Anharmonic zero-point energy of ClBeI

In dimensionless normal coordinates q ∈ ℝ⁴, without rotational and Coriolis terms, model ClBeI by H = Σωᵢ(pᵢ² + qᵢ²)/2 + V₃ + V₄ + 0.08Σqᵢ⁶, with pᵢ = −i∂ᵢ. In cm⁻¹, ω₁ = 1011 (stretch), ω₂ = 271 (stretch), ω₃ = 210 (bend) and ω₄ = 210 (bend), and

V₃ = −21q₁³ − 65q₁²q₂ + 7q₁q₂² + 35(q₁q₃² + q₁q₄²) − 6.2q₂³ + 33(q₂q₃² + q₂q₄²),
V₄ = 3q₁⁴ + 3.8q₁²q₂² − 14(q₁²q₃² + q₁²q₄²) + 0.21q₂⁴ − 2.8(q₂²q₃² + q₂²q₄²) + 2.9(q₃⁴ + q₄⁴) + 5.9q₃²q₄².

These are the leading terms, rounded, of a fit to B3LYP/def2-TZVPP gradients, and the sextic wall is added by hand. Bound the lowest eigenvalue E. All claims are about this model, not about experiment.

Bounds, including any figure marked "at least", are rounded outwards (lower ones down, upper ones up), and the threshold for t is rounded up. Widths and percentages come from the printed numbers.

The wall is needed. Without it, the potential along q = t(−1, 0, 1, 0) is 610.5t² − 14t³ − 8.1t⁴, negative beyond t = 7.87, so a wave packet moved out there has arbitrarily low energy.

The harmonic ground state has energy 851, plus ¾(3 + 0.21 + 5.8) + ¼(3.8 − 28 − 5.6 + 5.9) = 0.7825 from V₄ and 0.6 from the wall. So E ≤ 852.3825. At second order, V₃'s mean slopes lower this by 7²/2022 + 8.8²/542 = 0.1671, and its three-quantum states by 1.8291 (0.4606 from q₁²q₂). The result, 850.3863, is no bound.

For polynomials Wᵢ(q), ‖(∂ᵢ + Wᵢ)ψ‖² ≥ 0 says that pᵢ² ≥ ∂ᵢWᵢ − Wᵢ². So E ≥ L if the potential plus Σωᵢ(∂ᵢWᵢ − Wᵢ²)/2 − L is a sum of squares. A semidefinite program finds W and Gram matrices of sizes 16, 8, 8 and 3, which are then made exact and checked. The slack is the distance from L to the best upper bound, 850.317, relative to the 2.07 by which the harmonic state lies above that.

terms in Wᵢ | coefficients | L | slack | time
linear | 8 | 491.0 | 17400% | 200 ms
linear, and qᵢ², qᵢ³ | 14 | 771.7 | 3800% | 100 ms
any quadratic (without qᵢ³) | 22 | 702.4 | 7150% | 200 ms
cubic in qᵢ and one other mode | 42 | 849.93 | 19% | 200 ms
any cubic | 48 | 849.99 | 16% | 200 ms

Ritz's method gives E ≤ 852.17 with up to 2 quanta (15 states), 850.330 with up to 4 quanta (70 states), 850.319 with up to 6 quanta (210 states) and 850.317 with up to 14 quanta (3060 states).

The last certificate's largest terms are

W₁ ≈ 0.9982q₁ − 0.0569q₁q₂ + 0.0255q₃² + 0.0255q₄² − 0.0207q₁²
W₂ ≈ 1.0014q₂ − 0.0623 + 0.0541q₃² + 0.0541q₄² − 0.0267q₁²
W₃ ≈ 1.0014q₃ + 0.0858q₂q₃ + 0.0455q₁q₃ − 0.0253q₁²q₃ + 0.0112q₃³
W₄ ≈ 1.0014q₄ + 0.0858q₂q₄ + 0.0455q₁q₄ − 0.0253q₁²q₄ + 0.0112q₄³

To first order, −65q₁²q₂ calls for 2·(−65)/2293 = −0.057 as the coefficient of q₁q₂ in W₁; the optimum has −0.057. The dual program is a relaxation: it minimizes the energy over moments of q that obey just these inequalities. The next table gives the fall in L when one Wᵢ alone is kept linear, and uncertified moments for linear W / cubic W / the best Ritz state.

mode | loss | ⟨q⟩ | ⟨q²⟩ | ⟨q⁴⟩
1 (1011) | 160 | −0.114 / −0.007 / −0.007 | 0.960 / 0.505 / 0.504 | 37.61 / 0.75 / 0.76
2 (271) | 5.7 | 0.020 / 0.033 / 0.033 | 0.599 / 0.508 / 0.507 | 13.25 / 0.76 / 0.77
3 (210) | 0.95 | 0 | 0.943 / 0.497 / 0.496 | 33.00 / 0.73 / 0.73
4 (210) | 0.95 | 0 | 0.943 / 0.497 / 0.496 | 33.00 / 0.73 / 0.73

Of the first row's slack, the second row (one-mode terms) removes 78%, and the fourth (those and pairs of modes) 99.89%. For this model of ClBeI, 849.99 ≤ E ≤ 850.317, a width of 0.038% of E. The harmonic value 851 is too high by at least 0.68, and the second-order one is too high by at least 0.069. With the wall raised from 0.08, the same methods give [850.74, 851.50] (width 0.76) at 0.24 and [853.2, 855.4] (width 2.2) at 0.8.

Gaps and ratios use the printed bounds unless stated. Intermediate decimals and uncertified values are each rounded from full precision. The final lower bound is the row 'any cubic', and needs its whole certificate, not just the terms printed.